A quantum dot of 19 unit cubes in three layers

Layer 1:
· A · · ·
B C · · ·
D E F G ·
· · · · ·

Layer 2:
· · · · ·
· · · · ·
H I J K L
· · M N ·

Layer 3:
· · · · ·
· · · · ·
O P Q R S
· · · · ·

Layers are stacked along z, with x to the right and y up the page. Bound the lowest eigenvalue λ of the continuum −∇² in the union of A to S, with ψ = 0 on its surface. How much does λ rise when one cube is removed?

Bounds, including those on each rise, are rounded outwards (lower ones down, upper ones up). Gaps and rises come from the printed bounds.

Enlarging the dot lowers λ, so the enclosing 5×4×3 box gives λ ≥ π²(1/25 + 1/16 + 1/9) ≥ 2.108. The ball of the same volume 19, with a radius just under 1.6554, lies lower too (Faber–Krahn), so λ ≥ π²/1.6554² ≥ 3.601. Along a wall-to-wall chord of length ℓ, the kinetic energy is at least π²/ℓ² per unit probability. Summed over the axis-parallel chords through a point, 1/ℓ² is 1/16 + 1/9 + 1/9 = 41/144 in E; 1/25 + 1/9 + 1/4 = 361/900 in J and K; 1/16 + 1/9 + 1/4 = 61/144 in D; 1/25 + 1/9 + 1 = 259/225 in H, I, O, P, Q and R; 1/16 + 1/9 + 1 = 169/144 in F and G; 1/25 + 1/4 + 1 = 129/100 in L and S; and no less in A, B, C, M and N. So λ ≥ 41π²/144 ≥ 2.810.

A plane section, which costs at least its own lowest level (certified separately), can replace two of the chords. Each cube then pays for its section and for the chord normal to it.

normal | sections and their lower bounds | a cheapest cube | λ ≥
x | FJMQ, GKNR 8.10; ACEIP 9.18; BDHO 9.35; LS 12.33 | J: 8.10 + π²/25 | 8.49
y | DEFGHIJKLOPQRS 1.60; BC, MN 12.33; A 19.73 | E: 1.60 + π²/9 | 2.69
z | ABCDEFG 4.47; HIJKLMN 4.48; OPQRS 10.26 | D: 4.47 + π²/9 | 5.56

The inscribed 4×1×3 box DEFGHIJKOPQR gives λ ≤ 169π²/144 ≤ 11.59. A better trial state mixes the normalized ground states of three boxes, each extended by zero: u₁ on DEFGHIJKOPQR (4×1×3, level 11.59), u₂ on BCDE (2×2×1, level 14.81) and u₃ on JKMN (2×2×1, level 14.81). Where they overlap, (∫uᵢuⱼ, ∫∇uᵢ·∇uⱼ) is (0.129, 0.540) for u₁u₂; (0.258, 1.08) for u₁u₃. These are rounded to the safe side, and ψ = 5u₁ + u₂ + 2u₃ has ∫ψ² ≥ 36.45 and ∫|∇ψ|² ≤ 390.8, so λ ≤ 10.73.

Hersch's method gives each shared face its own number p, and adds p∫ψ² over that face to the energy on one side and −p∫ψ² on the other, which changes nothing in total. Each cube then separates into intervals with these Robin coefficients at their ends (∞ at walls), and λ is at least the lowest cube's level. The table gives each interval's two coefficients and its ground state, with rounded constants and coordinates measured within the cube, and adds up the exact levels, each rounded down.

cube | x ends: ground state | y | z | level ≥
A | (∞, ∞): sin(πx) | (−3.3, ∞): sinh(3.29(1−y)) | (∞, ∞): sin(πz) | 9.86 − 10.83 + 9.86 = 8.89
B | (∞, −1.1): sinh(0.553x) | (−1.2, ∞): sinh(0.790(1−y)) | (∞, ∞): sin(πz) | −0.31 − 0.63 + 9.86 = 8.92
C | (1.1, ∞): sin(2.06(1−x)) | (−2.3, 3.3): sinh(2.29(1−y) + 0.86) | (∞, ∞): sin(πz) | 4.24 − 5.26 + 9.86 = 8.84
D | (∞, −0.9): sin(0.542x) | (∞, 1.2): sin(2.09y) | (∞, 1): sin(2.03z) | 0.29 + 4.37 + 4.11 = 8.77
E | (0.9, −0.1): cos(0.746x − 0.88) | (∞, 2.3): sin(2.35y) | (∞, 0.1): sin(1.63z) | 0.55 + 5.50 + 2.66 = 8.71
F | (0.1, 0.1): cos(0.444x − 0.22) | (∞, ∞): sin(πy) | (∞, −1.4): sinh(1.14z) | 0.19 + 9.86 − 1.31 = 8.74
G | (−0.1, ∞): sin(1.50(1−x)) | (∞, ∞): sin(πy) | (∞, −1.9): sinh(1.80z) | 2.26 + 9.86 − 3.24 = 8.88
H | (∞, −1): x | (∞, ∞): sin(πy) | (−1, 0.8): cosh(1.03(1−z) + 1.0) | 9.86 − 1.07 = 8.79
I | (1, −1.3): cosh(1.33x + 0.98) | (∞, ∞): sin(πy) | (−0.1, 1): cos(0.781z + 0.13) | −1.76 + 9.86 + 0.60 = 8.70
J | (1.3, 0.1): cos(1.01x − 0.91) | (2.1, ∞): sin(2.31(1−y)) | (1.4, 1.6): cos(1.54z − 0.74) | 1.01 + 5.33 + 2.37 = 8.71
K | (−0.1, 2.3): sin(1.05(1−x) + 0.43) | (1.8, ∞): sin(2.25(1−y)) | (1.9, 1.5): cos(1.61z − 0.87) | 1.09 + 5.04 + 2.60 = 8.73
L | (−2.3, ∞): sinh(2.25(1−x)) | (∞, ∞): sin(πy) | (∞, 1): sin(2.03z) | −5.06 + 9.86 + 4.11 = 8.91
M | (∞, 0.3): sin(1.74x) | (∞, −2.1): sinh(2.03y) | (∞, ∞): sin(πz) | 3.03 − 4.12 + 9.86 = 8.77
N | (−0.3, ∞): sin(1.35(1−x)) | (∞, −1.8): sinh(1.68y) | (∞, ∞): sin(πz) | 1.82 − 2.82 + 9.86 = 8.86
O | (∞, −1.5): sinh(1.29x) | (∞, ∞): sin(πy) | (−0.8, ∞): sin(0.759(1−z)) | −1.66 + 9.86 + 0.57 = 8.77
P | (1.5, −1.1): sinh(1.05x + 0.87) | (∞, ∞): sin(πy) | (−1, ∞): (1−z) | −1.12 + 9.86 = 8.74
Q | (1.1, 0.1): cos(0.958x − 0.85) | (∞, ∞): sin(πy) | (−1.6, ∞): sinh(1.43(1−z)) | 0.91 + 9.86 − 2.04 = 8.73
R | (−0.1, 1.3): cos(0.868x + 0.11) | (∞, ∞): sin(πy) | (−1.5, ∞): sinh(1.29(1−z)) | 0.75 + 9.86 − 1.66 = 8.95
S | (−1.3, ∞): sinh(0.978(1−x)) | (∞, ∞): sin(πy) | (−1, ∞): (1−z) | −0.96 + 9.86 = 8.90

Hence λ ≥ 8.70, set by I, which beats the planes' 8.49. Subdividing tightens this. Each row below uses the optimal p on its grid for the lower bound, and Rayleigh–Ritz with piecewise triquadratic functions for the upper one. Graded parts grow as 1:3:5 from both ends.

parts per side | numbers p | functions | lower | upper | gap/upper | time
1 | 27 | 55 | 8.77 | 9.85 | 11% | 10 ms
2 equal | 336 | 783 | 8.96 | 9.69 | 7.5% | 60 ms
4 equal | 3168 | 7903 | 9.25 | 9.61 | 3.7% | 0.7 s
4 graded | 3168 | 7903 | 9.34 | 9.58 | 2.5% | 0.9 s
6 graded | 11232 | 28655 | 9.44 | 9.57 | 1.4% | 8.3 s

Removing a cube can only raise λ. The same method encloses the new level, here for seven of the cubes, favouring the well-occupied ones, beside the (uncertified) probability that each held before. Rises are measured from [9.44, 9.57].

removed | probability | lower | upper | rise
F | 5.7% | 10.36 | 10.62 | 8.2% to 13%
G | 2.9% | 9.99 | 10.24 | 4.3% to 8.5%
I | 5.8% | 9.89 | 10.14 | 3.3% to 7.5%
J | 34% | 11.43 | 11.64 | 19% to 24%
K | 25% | 10.67 | 10.88 | 11% to 16%
M | 5.1% | 10.59 | 10.76 | 10% to 14%
R | 4.3% | 10.03 | 10.29 | 4.8% to 9.1%